A donor off centre in a square quantum well in a magnetic field

An electron between hard walls at z = 0 and 1 has H = ½(p + A)² − 1/r, with r measured from z = 0.125 on the axis, and A = 2.5(−y, x), in effective atomic units. In the continuum, enclose E, the lowest level with L_z = −1, measured from ½π² + 2.5.

Bounds are rounded outwards (lower ones down, upper ones up), with the costs Δ rounded down, and θ and the lowest K up. Percentages come from the printed bounds, and the one after “at most” is rounded up.

With ρ the distance in the plane, 1/r ≤ 1/ρ, and dropping the diamagnetic term gives the two-dimensional level n = 3/2, E ≥ −2/9 − 5, the last term being B(L_z − 1)/2.

Subband n is sin(nπz). The next six subbands, 2, 3, 4, 5, 6 and 7, cost 3, 8, 15, 24, 35 and 48 times ½π² more than the lowest, or at least Δ = 14.8, 39.4, 74, 118, 172 and 236. Hydrogen's ground state and the diamagnetic inequality give ⟨1/r⟩ ≤ √(2⟨K⟩) for the whole kinetic energy K. The ratio of that bound to K's excess over the threshold falls as K grows. So in the higher subbands it is greatest at their lowest K, about 22.3, where it's √44.6/14.8 ≤ θ = 0.46. So 0.54Δ is left after the attraction. Let V(ρ) be the elements of 1/r from the lowest subband, with V₁ the diagonal one. Keeping that subband alone, the planar well of depth V₁ bounds E from above. Completing a square with each higher subband's remaining cost gives the deeper well W = V₁ + ΣV²/(0.54Δ), which bounds it from below. The table shows three of the V. Its W sums five, unrounded, and charges the rest of the variance to the sixth Δ.
ρ | 1/ρ | V₁ | V to 2 | V to 3 | V to 4 | variance of 1/r | W | 3.1/ρ − 4.7 + 3.125ρ²
0.04 | 25.0 | 3.92 | 2.7 | 1.9 | 1.3 | 15 | 5.08 | 72.8
0.06 | 16.7 | 3.64 | 2.3 | 1.4 | 0.86 | 8.3 | 4.40 | 47.0
0.1 | 10.0 | 3.25 | 1.7 | 0.82 | 0.39 | 3.7 | 3.64 | 26.3
0.2 | 5.00 | 2.60 | 0.94 | 0.25 | 0.060 | 0.95 | 2.71 | 10.9
0.4 | 2.50 | 1.84 | 0.36 | 0.0099 | −0.0025 | 0.13 | 1.86 | 3.55
0.5 | 2.00 | 1.60 | 0.24 | −0.0098 | −0.0013 | 0.059 | 1.60 | 2.28
0.8 | 1.25 | 1.12 | 0.089 | −0.014 | 0.0017 | 0.0081 | 1.12 | 1.18
1 | 1.00 | 0.928 | 0.051 | −0.0098 | 0.0017 | 0.0027 | 0.928 | 1.53
2 | 0.500 | 0.490 | 0.0078 | −0.0020 | 5.0e-4 | 6.6e-5 | 0.490 | 9.35
The last column is proved to exceed W, so E ≥ −5 + 4.7 − 3.1²/(2·1.5²) ≥ −2.44. The mean squared separation along z is 1·(43/192 − 0.5/π²) ≈ 0.173298, so far out V₁ ≈ 1/ρ − 0.0866/ρ³.

Fine staircases put V₁'s level between −1.19754 and −1.19699, so E ≤ −1.19699. All the V² add up to the variance of 1/r in the lowest subband, so W's sum can stop after a few terms, with the remainder charged to the next Δ:
terms | next Δ | lower | gap/binding | seconds
0 | 14.8 | −1.20391 | 0.58% | 0.4
1 | 39.4 | −1.20370 | 0.56% | 0.4
2 | 74 | −1.20368 | 0.56% | 0.4
3 | 118 | −1.20368 | 0.56% | 0.4
5 | 236 | −1.20368 | 0.56% | 0.4
So one subband misses at most 0.56% of the binding energy, which is taken at the upper bound. The staircases' own error is 8.2% of the last gap.

The one-subband state has ⟨ρ⟩ ≈ 0.801 and ⟨V₁⟩ ≈ 1.22, and ⟨V²⟩/Δ is 0.048/14.8 ≈ 0.0032 for 2, 0.0021/39.4 ≈ 5.3e-5 for 3, 3.4e-4/74 ≈ 4.6e-6 for 4, 8.7e-5/118 ≈ 7.4e-7 for 5 and 2.1e-5/172 ≈ 1.2e-7 for 6 (uncertified).

Moving the donor (at the centre only odd n couple):
its z | θ | lower | upper | gap/binding
0.5 | 0.25 | −1.38692 | −1.38531 | 0.12%
0.375 | 0.46 | −1.36373 | −1.35941 | 0.32%
0.25 | 0.46 | −1.29730 | −1.29017 | 0.55%
0.125 | 0.46 | −1.20368 | −1.19699 | 0.56%
0 | 0.46 | −1.10338 | −1.09839 | 0.45%
−0.25 | 0.46 | −0.92319 | −0.92046 | 0.30%